Ising model on the flattened diamond lattice, with J₁, J₂, J₃, W and h

The infinite flattened diamond lattice has sites (0,0,0), (1,1,1), repeated with periods (0,0,4), (2,0,2) and (0,2,2), with metric R² = 7x² + 7y² + z². Each site has a spin σ = ±1, and H = Σ J σᵢσⱼ + Σ W σᵢσⱼσₖ − Σ h σᵢ, counting each pair once, with couplings labelled by symmetry class. W acts on every image of the triangle (0,0,0), (1,1,1), (2,0,2) (4 per site).

class | R² | example | pairs per site
1 | 15 | (0,0,0) to (1,1,1) | 2
2 | 16 | (0,0,0) to (0,0,4) | 1
3 | 23 | (0,0,0) to (−1,1,3) | 2

Bound the ground-state energy per site, E₀, for (J₁, J₂, J₃, W, h) = (−4, 4, 3, −1, 1), (−10, 4, 5, 4, 12) and (5, 2, 3, 1, 34).

With spatial averages M = ⟨σ⟩, C = ⟨σᵢσⱼ⟩ and T = ⟨σᵢσⱼσₖ⟩, the energy per site is E = 2J₁C₁ + J₂C₂ + 2J₃C₃ + 4WT − hM. An inequality that holds in every state of a small cluster can be averaged over all the cluster's symmetry images. That makes it a linear constraint on these moments in any configuration, periodic or not. Below, a, b, c, … are the values on a cluster's sites, in order, and brackets give the classes of their pairs. Each step adds a constraint that the last optimum violates, and minimizes E again. The steps were picked from a wider search, with the final certificate known.

For (−4, 4, 3, −1, 1), E = −M − 8C₁ + 4C₂ + 6C₃ − 4T. Term by term, E ≥ −23 at the moments (M, C₁, C₂, C₃, T) = (1, 1, −1, −1, 1).
On the pair a (0,0,0), b (−1,1,3) [in class 3], L₁ = ⟨(1−a)(1−b)⟩ = 1 − 2M + C₃ ≥ 0. It was −2 at the last optimum; now linear programming gives E ≥ −22 at (0, 1, −1, −1, 1).
On the triangle a (0,0,0), b (1,1,1), c (2,0,2), add these lines, whose means follow the arrows:
  a + c → 2M
  −(ab + bc) → −2C₁
  −2abc → −2T
Over 2³ states the least sum is −2, so L₂ = 1 + M − C₁ − T ≥ 0. It was −1; now E ≥ −18 at (0, 1, −1, −1, 0).
On the tetrahedron a (2,0,2), b (1,1,1), c (0,0,0), d (1,−1,−1) [ab, bc, cd in class 1; da in 3], one of a = b, b = c, c = d, d ≠ a must fail. Their failure rates obey 3(1 − C₁)/2 + (1 + C₃)/2 ≥ 1, or L₃ = 2 − 3C₁ + C₃ ≥ 0. It was −2; now E ≥ −46/3 at (0, 1/3, −1, −1, 2/3).
On (0,0,0), (1,1,1), (0,0,4) [ab in 1; ac in 2; bc in 3], ⟨(a+b+c)²⟩ = 3 + 2C₁ + 2C₂ + 2C₃ ≥ 1, as the sum is odd, so L₄ = 1 + C₁ + C₂ + C₃ ≥ 0. It was −2/3; now E ≥ −57/4 at (1/4, 1/2, −1, −1/2, 3/4).
On (0,0,0), (0,0,4) [in class 2], L₅ = ⟨(1−a)(1−b)⟩ = 1 − 2M + C₂ ≥ 0. It was −1/2; now E ≥ −95/7 at (1/7, 3/7, −5/7, −5/7, 5/7).
On the tetrahedron a (1,−1,−1), b (0,0,0), c (1,1,1), d (2,0,2), add:
  a + d → 2M
  −(ab + bc + cd) → −3C₁
  ad → C₃
  −(abc + bcd) → −2T
Over 2⁴ states the least sum is −2, so L₆ = 2 + 2M − 3C₁ + C₃ − 2T ≥ 0. It was −8/7; now E ≥ −79/7 at (1/7, 3/7, −5/7, −5/7, 1/7).
The certificate is E + 79/7 = (4/7)L₁ + (19/14)L₃ + (29/14)L₄ + (27/14)L₅ + 2L₆, in which no term is negative. From above, a search of periodic cells suggests σ = −1 only where z ≡ 0, 1, 2 mod 7 (14-site cell). Per cell 8 of 28, 12 of 14 and 24 of 28 pairs are antiparallel, which matches the optimum, so E₀ = −79/7.
Relative to the ordering energy (a uniformly random configuration’s energy minus this one’s), 79/7, the gap went 104%, 95%, 59%, 36%, 26%, 20%, 0, and dropping one constraint reopens it to 3.4% (L₁), 24% (L₃), 12% (L₄), 8.5% (L₅) or 20% (L₆). For general couplings the multipliers are (2J₁ − 4J₂ + 6J₃ − 8W + 2h)/7 on L₁, (2J₂ + 4J₃ + 32W − 8J₁ − h)/14 on L₃, (4J₁ + 6J₂ + 12J₃ + 12W − 3h)/14 on L₄, (8J₂ + 3h − 4J₁ − 12J₃ − 12W)/14 on L₅ and −2W on L₆. Varying J₂ alone, the proof holds for 5/8 ≤ J₂ ≤ 5. Below 5/8 the structure is beaten by σ = −1 only where z ≡ 0, 1, 5 mod 6 (6-site cell), with moments (0, 1/3, −1/3, −1, 0). Above 5 it is beaten by σ = −1 only where x + y − z ≡ 0, 1 mod 8 (4-site cell), with moments (0, 1/2, −1, −1/2, 0).

For (−10, 4, 5, 4, 12), E = −12M − 20C₁ + 4C₂ + 10C₃ + 16T. With L₁ to L₆, E ≥ −254/7 at (1/7, 3/7, −5/7, −5/7, −1).
On the sites of L₂, add:
  −(a + c) → −2M
  −(ab + bc) → −2C₁
  2abc → 2T
Over 2³ states the least sum is −2, so L₇ = 1 − M − C₁ + T ≥ 0. It was −4/7; now E ≥ −30 at (−1/3, 1/3, −1/3, −1, −1).
On the sites of L₁, L₈ = ⟨(1+a)(1+b)⟩ = 1 + 2M + C₃ ≥ 0. It was −2/3; now E ≥ −86/3 at (0, 1/3, −1/3, −1, −2/3).
On the sites of L₆, add:
  −(a + d) → −2M
  −(ab + bc + cd) → −3C₁
  ad → C₃
  abc + bcd → 2T
Over 2⁴ states the least sum is −2, so L₉ = 2 − 2M − 3C₁ + C₃ + 2T ≥ 0. It was −4/3; now E ≥ −106/5 at (−2/5, 1/5, −1, −1/5, −1).
On the sites of L₅, L₁₀ = ⟨(1+a)(1+b)⟩ = 1 + 2M + C₂ ≥ 0. It was −4/5; now E ≥ −20 at (0, 0, −1, 0, −1).
On a (0,0,0), b (1,1,1), c (2,0,2), d (1,−1,3), e (0,0,4), add:
  −(a + b + d + e) → −4M
  −(bc + cd) → −2C₁
  ae → C₂
  ad + be → 2C₃
  2bcd + abc + cde → 4T
Over 2⁵ states the least sum is −3, so L₁₁ = 3 − 4M − 2C₁ + C₂ + 2C₃ + 4T ≥ 0. It was −2; now E ≥ −134/7 at (−1/7, 3/7, −5/7, −5/7, −1/7).
The certificate is E + 134/7 = (12/7)L₃ + (2/7)L₈ + (24/7)L₉ + (12/7)L₁₀ + (16/7)L₁₁. Take σ = +1 only where z ≡ 0, 1, 2 mod 7 (14-site cell). Per cell 8 of 28, 12 of 14 and 24 of 28 pairs are antiparallel, which matches the optimum, so E₀ = −134/7.
Relative to the ordering energy, 134/7, the gap went 90%, 57%, 50%, 11%, 4.5%, 0, and dropping one constraint reopens it to 1.0% (L₈), 13% (L₉), 4.5% (L₁₀) or 4.5% (L₁₁). Dropping just L₃ costs nothing. As M = −1/7 − (2/7)L₃ + (2/7)L₈ + (3/7)L₉ + (3/14)L₁₀ − (3/14)L₁₁, any configuration within ε of E₀ has −1/7 − (1/6)ε ≤ M ≤ −1/7 + ε.

For (5, 2, 3, 1, 34), E = −34M + 10C₁ + 2C₂ + 6C₃ + 4T. With L₁ to L₁₁, E ≥ −40 at (1, −1, 1, 1, −1).
On (0,0,0), (1,1,1) [in class 1], L₁₂ = ⟨(1−a)(1−b)⟩ = 1 − 2M + C₁ ≥ 0. It was −2; now E ≥ −56/3 at (1/3, −1/3, −1/3, −1/3, −1/3).
On the sites of L₁₁, add:
  −(a + b + c + d + e) → −5M
  ae → C₂
  ad + be → 2C₃
  abc + bcd + cde → 3T
Over 2⁵ states the least sum is −3, so L₁₃ = 3 − 5M + C₂ + 2C₃ + 3T ≥ 0. It was −2/3; now E ≥ −160/9 at (1/3, −1/3, −1/3, −1/3, −1/9).
On the tetrahedron a (0,0,0), b (1,1,1), c (2,0,2), d (0,0,4), add:
  −(c + d) − 2(a + b) → −6M
  2ab + bc → 3C₁
  ad → C₂
  bd → C₃
  ac − cd → 0, in a further class 4, with R² = 32
  −2abc → −2T
Over 2⁴ states the least sum is −3, so L₁₄ = 3 − 6M + 3C₁ + C₂ + C₃ − 2T ≥ 0. It was −4/9; now E ≥ −124/7 at (3/7, −1/7, −1/7, −1/7, −1/7).
The certificate is E + 124/7 = 3L₁ + (3/7)L₅ + (67/7)L₁₂ + (10/7)L₁₃ + (1/7)L₁₄. Take σ = −1 only where z ≡ 0, 2 mod 7 (14-site cell). Per cell 16 of 28, 8 of 14 and 16 of 28 pairs are antiparallel, which matches the optimum, so E₀ = −124/7.
Relative to the ordering energy, 124/7, the gap went 126%, 5.4%, 0.36%, 0, and dropping one constraint reopens it to 13% (L₁), 1.6% (L₅), 56% (L₁₂), 5.4% (L₁₃) or 0.36% (L₁₄). The simpler choice of σ = −1 only where z ≡ 0 mod 5 (10-site cell) has moments (3/5, 1/5, 1/5, 1/5, −1/5), so the certificate's nonzero term is L₁₄ = 4/5, and it lies (1/7)·(4/5) = 4/35 above the lower bound.

The searches whose results were kept took 0.6 s.